Weighted cluster bounds for the Hubbard model on the checkerboard lattice at n = 1

Spin-½ electrons move on an infinite two-dimensional lattice with sites A and B in each cell. Each cell's bonds, with the far end's cell offset in brackets, are of two types:
  α (sides): A–B, A–B(1,0), B–A(0,1), A–B(1,−1), with t = 1
  β (diagonals): A–A(1,0), B–B(0,1), with t = 0.5
Each site has six bonds.

  H = −Σ_bonds t T_ij + Σ_sites U d_i,

with T_ij = Σ_σ (c†_iσ c_jσ + h.c.), n_i = n_i↑ + n_i↓ and d_i = n_i↑ n_i↓. Here U = 8. There is n = 1 electron per site, and e is the ground-state energy per site. How well do clusters of 2 to 8 sites, and stars, bound e from below?

Bounds are rounded outwards (lower ones down, upper ones up), and levels are rounded down unless marked “about”. Unless stated otherwise, gaps and percentages come from the printed numbers.

Single bonds. Sharing each site's terms equally among its bonds writes H as a sum of two-site operators h.
  α, 4 per cell: h = −T_12 + (4/3)(d_1 + d_2). Its covalent and even ionic singlets form [[0, −2], [−2, 4/3]]. With N = 0 to 4 electrons the lowest levels are 0, −1, 2/3 − (2/3)√10 ≥ −1.4416, 1/3 and 8/3.
  β, 2 per cell: h = −0.5 T_12 + (4/3)(d_1 + d_2). Its covalent and even ionic singlets form [[0, −1], [−1, 4/3]]. The levels are 0, −0.5, 2/3 − (1/3)√13 ≥ −0.5352, 5/6 and 8/3.
The minima add, so e ≥ [4 × (−1.4416) + 2 × (−0.5352)]/2 = −3.4184.

Stars. Give each site its own terms, with μ = 4, and half of each of its bonds. Its neighbours then enter through a single orbital 2, with hopping ½√(Σt²).
  Σt² = 4 × 1² + 2 × 0.5², so h = −√1.125 T_12 + 8 d_1 − 4 n_1, with lowest levels 0, −2 − 0.25√82 ≥ −4.2639, −2 − 0.5√34 ≥ −4.9155, −2 − 0.25√82 ≥ −4.2639 and 0 for N = 0 to 4.
So e ≥ [2 × (−4.9155) + 4 × 2]/2 = −0.9155.

Upper bounds come from trial states. Uncorrelated sites, filled at random so as to minimize just the on-site terms, have energy 0. A Hartree–Fock state (local spins up to 0.44, hardly any net spin) gives e ≤ −0.4694. Separate strips holding 7/9 of the bonds, in matrix-product states of bond dimension 120, give e ≤ −0.4614. A gap is the distance from a lower bound to −0.4694, relative to the energy 0.4694 gained over the uncorrelated sites.

Anderson's clusters. Averaging a ground state over the lattice's symmetries keeps its energy and gives equivalent terms equal means. All sites are equivalent. So if a cluster operator h has the same total coefficient, for each type of term, as one cell of H − μ Σ n_i, then 2e − 2μ = ⟨h⟩, which is at least the lowest level λ of h over all sectors of particle number and Sᶻ. Each bound has its own best μ, and a cluster's means refer to a mixture of the lowest states of h with the right density. The table gives the lower bound on e when each total is shared equally, and when the shares are optimized. Sites are named by position, so B10 is site B of cell (1,0).
row | sites | shape | bonds | largest sector | equal weights | optimized | gap | seconds
(a) | A01 B10 A11 | triangle | 2α 1β | 9 | −1.6031 | −1.4416 | 207% | 0.1
(b) | A01 B10 A11 B11 | complete graph | 4α 2β | 36 | −1.0514 | −1.0514 | 124% | <0.1
(c) | A01 B01 B10 A11 B11 | four triangles, one dangling site | 5α 2β | 100 | −1.0625 | −0.9174 | 95% | 0.4
(d) | A01 B01 A02 B10 A11 B11 | four triangles, 4-ring | 7α 2β | 400 | −0.9514 | −0.8540 | 82% | 0.6
(e) | A01 A02 B10 A11 B11 A12 | five triangles | 6α 3β | 400 | −1.0242 | −0.8029 | 71% | 0.8
(f) | A01 A02 B10 A11 B11 A12 B12 | eight triangles | 8α 4β | 1225 | −0.9163 | −0.7674 | 63% | 2
(g) | A01 B01 A02 B10 A11 B11 A12 B12 | eight triangles, 4-ring | 10α 4β | 4900 | −0.8754 | −0.7355 | 57% | 13
With equal weights (c) loses to some smaller cluster. Optimized, (d) with 6 sites beats every equal-weight row.

Number the sites as listed, from 1. Row (a) has bonds α 12 23, β 13. Its optimized weights, at μ = 5.55, round to
  h = −4(T_12 + T_23)/2 − T_13 + 2.23(d_1 + d_3)/2 + 13.77 d_2 − 2.52(n_1 + n_3)/2 − 8.58 n_2.
With 0, 1, 2, … electrons the lowest levels are about 0.00, −9.66, −13.958, −13.983, −13.37, −12.47, −6.20. The proved minimum gives e ≥ [−13.9831 + 5.55 × 2]/2 ≥ −1.4416.

Row (d) has bonds α 12 14 16 23 36 45 56, β 15 46. Its optimized weights, at μ = 4.53, round to
  h = −1.17(T_12 + T_36)/2 − 1.13(T_14 + T_56)/2 − 1.18 T_16 − 0.29 T_23 − 0.23 T_45 − (T_15 + T_46)/2 + 12.28(d_1 + d_6)/2 + 2.21(d_2 + d_3)/2 + 1.51(d_4 + d_5)/2 − 6.71(n_1 + n_6)/2 − 0.93(n_2 + n_3)/2 − 1.42(n_4 + n_5)/2.
The levels are about 0.00, −4.90, −8.47, −9.26, −9.93, −10.38, −10.768, −10.734, −10.50, −9.75, −8.93, −6.19, −2.12. The proved minimum gives e ≥ [−10.7681 + 4.53 × 2]/2 ≥ −0.8541. A separate certificate, not shown, has less rounded coefficients, and its own minimum over all particle numbers gives −0.8540.

Row (e) has bonds α 13 15 25 34 45 56, β 14 26 35. Its optimized weights, at μ = 4.6, round to
  h = −0.72(T_13 + T_34)/2 − 2.03(T_15 + T_45)/2 − 1.25(T_25 + T_56)/2 − 0.48 T_14 − 0.06 T_26 − 0.46 T_35 + 3.95(d_1 + d_4)/2 + 0.49(d_2 + d_6)/2 + 1.04 d_3 + 10.52 d_5 − 2.39(n_1 + n_4)/2 − 0.28(n_2 + n_6)/2 − 0.94 n_3 − 5.59 n_5.
The levels are about 0.00, −6.24, −9.04, −9.88, −10.43, −10.788, −10.807, −10.792, −10.65, −10.29, −9.21, −7.89, −2.40. The proved minimum gives e ≥ [−10.8072 + 4.6 × 2]/2 = −0.8036. A separate certificate with less rounded coefficients gives −0.8029.

Row (f) has bonds α 13 15 25 27 34 45 56 67, β 14 26 35 57. In its certificate, at μ = 4.28, h is the sum over rows of the coefficient times the average of the operators.
operators | equal share | mean at equal shares (uncertified) | optimized coefficient, rounded
T_ij on α bonds, total −4:
  T_13, T_27, T_34, T_67 | 1/2 | 0.83 | −0.74
  T_15, T_25, T_45, T_56 | 1/2 | 0.66 | −3.26
T_ij on β bonds, total −1:
  T_14, T_26 | 1/2 | 0.01 | −0.58
  T_35, T_57 | 1/2 | 0.04 | −0.42
d_i, total 16:
  d_1, d_2, d_4, d_6 | 4/7 | 0.07 | 5.12
  d_3, d_7 | 2/7 | 0.07 | 0.45
  d_5 | 1/7 | 0.10 | 10.43
n_i, total −8.56:
  n_1, n_2, n_4, n_6 | 4/7 | 1.01 | −2.55
  n_3, n_7 | 2/7 | 0.99 | −0.55
  n_5 | 1/7 | 1.00 | −5.46
The levels are about 0.00, −6.01, −8.06, −8.99, −9.76, −9.95, −10.093, −10.095, −10.096, −10.04, −9.70, −8.84, −8.00, −6.61, −1.12. The proved minimum gives e ≥ [−10.0960 + 4.28 × 2]/2 = −0.7680. A separate certificate with less rounded coefficients gives −0.7674. Equal weights let ⟨T_13⟩ exceed ⟨T_15⟩ by 0.17, and the optimum brings both to about 0.69.

Reweighting (f) gains 0.1489, or 33% of its gap at equal weights. By the unrounded bounds of separate runs, reweighting only T_ij gives 7% of that gain, only d_i gives 4% and only n_i gives 1%. Reweighting all but T_ij gives 27%, all but d_i gives 11% and all but n_i gives 19%.

The gap 0.2980 of (f) splits among the terms of H by the difference of their uncertified means:
term | coefficient per site | mean in the bound | in the best trial state | part of the gap
T_ij on α bonds | −2 | 0.68803 | 0.43910 | 0.498
T_ij on β bonds | −0.5 | 0.07172 | 0.01488 | 0.028
d_i | 8 | 0.08058 | 0.05203 | −0.228

Result: −0.7355 ≤ e ≤ −0.4694, a gap of 57%. The lower bound comes from row (g), by a separate certificate that is not shown.